TM gap above band 4 of a hexagonal photonic crystal of round rods, with plane group p3

Light in the plane of an infinite crystal obeys −∇²E = (2πν)² εE, for the field perpendicular to the plane, where ν is 1 over the vacuum wavelength. The cell is spanned by two unit vectors 120° apart. With centres in fractional coordinates, ε = 6 in discs of radius 0.1 centred at (0.15, 3/4), (1/4, 0.4) and (0.6, 0.85); and ε = 1 elsewhere. Bound max ν₄(k) and min ν₅(k) over the Brillouin zone.

Bounds, including that on |k|, are rounded outwards (lower ones down, upper ones up). So are the percentages that bound gap/midgap, which come from the printed bounds on ν.

Wave vectors are listed in the reciprocal basis, so exp(2πi G·r) is periodic for integers G = (h, j), and |G|² = (4/3)[h² + hj + j²]. The discs fill f = 3×π×0.1²/(√3/2) ≈ 0.1088 of the cell. So ε has mean 1.544 and Fourier coefficients 5 × f F S, where F = 2J₁(x)/x at x = 2π|G| × radius, and S is the mean of exp(−2πi G·r) over the centres. These are the first few, with each entry calculated from unrounded values:

G | G² | x | F | S | coefficient
(1, 0) | 4/3 | 0.73 | 0.936 | −0.074 − 0.407i | −0.038 − 0.207i
(1, 1) | 4 | 1.26 | 0.815 | −0.243 + 0.363i | −0.108 + 0.161i
(2, 0) | 16/3 | 1.45 | 0.759 | −0.333 − 0.634i | −0.138 − 0.262i
(1, 2) | 28/3 | 1.92 | 0.605 | 0.018 − 0.150i | 0.006 − 0.049i
(2, 1) | 28/3 | 1.92 | 0.605 | 0.904 − 0.010i | 0.297 − 0.003i
(3, 0) | 12 | 2.18 | 0.514 | −0.214 + 0.547i | −0.060 + 0.153i
(2, 2) | 16 | 2.51 | 0.393 | 0.270 + 0.196i | 0.058 + 0.042i

Write [g] for a function's matrix in the kept plane waves. Ritz's method, with [ε], gives upper bounds. By Cauchy–Schwarz, multiplication by a positive g is at least the operator that is [1/g]⁻¹ on those waves and 0 on the rest. Apply that to g = c − ε, with a constant c > 6. The omitted waves then decouple and see ε = c. So replacing [ε] by c − [1/g]⁻¹ gives lower bounds, so long as each omitted wave has |k + G|² ≥ cν².

Symmetry and time reversal leave 1/6 of the zone, a triangle with corners Γ = (0, 0), K′ = (2/3, −1/3) and K = (1/3, 1/3). There |k| ≤ 0.6667, so c = (least omitted |G| − 0.6667)²/1.15², rounded down, serves up to ν = 1.15. Where a coarse search puts the edges:

waves | next G² | c | ν₄ at Γ | ν₅ at (1/4, 0) | time
13 | 16/3 | 2.04 | ≤ 0.965, no lower bound | ≤ 1.066, no lower bound | 5 ms
43 | 52/3 | 9.24 | [0.897, 0.933] | [0.985, 1.036] | 11 ms
121 | 48 | 29.6 | [0.9247, 0.9280] | [1.0231, 1.0272] | 54 ms
349 | 388/3 | 86.6 | [0.92695, 0.92756] | [1.02578, 1.02655] | 0.8 s

With 349 waves, the symmetry points and corners have:

k | vacuum ν² | ν₄ | ν₅
Γ | 0, 4/3 (×6) | [0.926, 0.928] | [1.075, 1.077]
M = (1/2, 0) | 1/3 (×2), 1 (×2), 7/3 (×4) | [0.865, 0.866] | [1.058, 1.060]
K′ | 4/9 (×3), 16/9 (×3) | [0.897, 0.899] | [1.073, 1.074]

The quadratic form is convex in k. So on a triangle, the top Ritz value in the centre's four lowest states is greatest at a corner, and bounds ν₄ from above. Five triangles give ν₄ ≤ 0.9750:

corners | its ν there
Γ, (1/3, −1/6), (1/6, 1/6) | 0.9691, 0.9371, 0.9358
(1/6, 1/6), (1/3, −1/6), (1/3, 1/12) | 0.9288, 0.9459, 0.8852
(1/6, 1/6), (1/3, 1/12), K | 0.9095, 0.8947, 0.9195
(1/3, −1/6), (1/2, 0), K | 0.9633, 0.8704, 0.9750
(1/3, −1/6), K′, (1/2, 0) | 0.9162, 0.9279, 0.8956

For ν₅, take the lower-bound form, replace it by its tangent in k at the centre, and add a large penalty, of rank four, on its own four lowest states there. The least eigenvalue is then at most ν₅², and concave in k, so it's least at a corner. Five triangles give ν₅ ≥ 0.9766, as the worst cell keeps the better bound that the same test gave on a larger cell, from which it was cut:

corners | its ν there | bound kept from a larger cell
Γ, (1/3, −1/6), (1/6, 1/6) | 1.0189, 0.9944, 0.9796 | –
(1/6, 1/6), (1/3, −1/6), (1/3, 1/12) | 1.0067, 0.9950, 1.0384 | –
(1/6, 1/6), (1/3, 1/12), K | 1.0165, 1.0364, 1.0552 | –
(1/3, −1/6), (1/2, 0), K | 0.9641, 1.0537, 1.0241 | 0.9766 on (1/3, −1/6), K′, K
(1/3, −1/6), K′, (1/2, 0) | 1.0044, 1.0556, 1.0335 | –

Now bisect the worst cell repeatedly, each half keeping its parent's bound if that is better.

triangles | max ν₄ ≤ | min ν₅ ≥ | gap/midgap ≥ | time
1 + 1 | 1.0338 | 0.8998 | not proved | 0.4 s
5 + 5 | 0.9750 | 0.9766 | 0.1% | 2.2 s
20 + 20 | 0.9324 | 1.0132 | 8.3% | 9.2 s
80 + 80 | 0.9276 | 1.0203 | 9.5% | 39 s
80 + 240 | 0.9276 | 1.0208 | 9.5% | 95 s

So 0.9276 < ν < 1.0208 has no TM mode. Conversely ν₄ ≥ 0.92695 at Γ and ν₅ ≤ 1.0219 at (1/8, 1/8), which encloses both edges and limits the ratio to 9.8%. Before rounding, the cutoff's uncertainty in those two levels makes up 86% of the enclosures' combined width. Those two Ritz states hold 36% and 28% of their electric energy where ε = 6.

TE modes fill this gap: band 3 runs from below 0.63 at K′ to above 1.016 at Γ and band 4 runs from below 0.942 at M = (1/2, 0) to above 1.149 at K′.

With 151 waves and other sizes:

radius | max ν₄ | min ν₅
0.085 | [0.958, 0.963] | [1.054, 1.061]
0.095 | [0.935, 0.940] | [1.029, 1.036]
0.105 | [0.912, 0.917] | [1.000, 1.008]
0.115 | [0.887, 0.894] | [0.967, 0.975]

Raising ε anywhere lowers every frequency, so 0.963 < ν < 0.967 stays free of TM modes even if each radius errs independently by up to 0.015.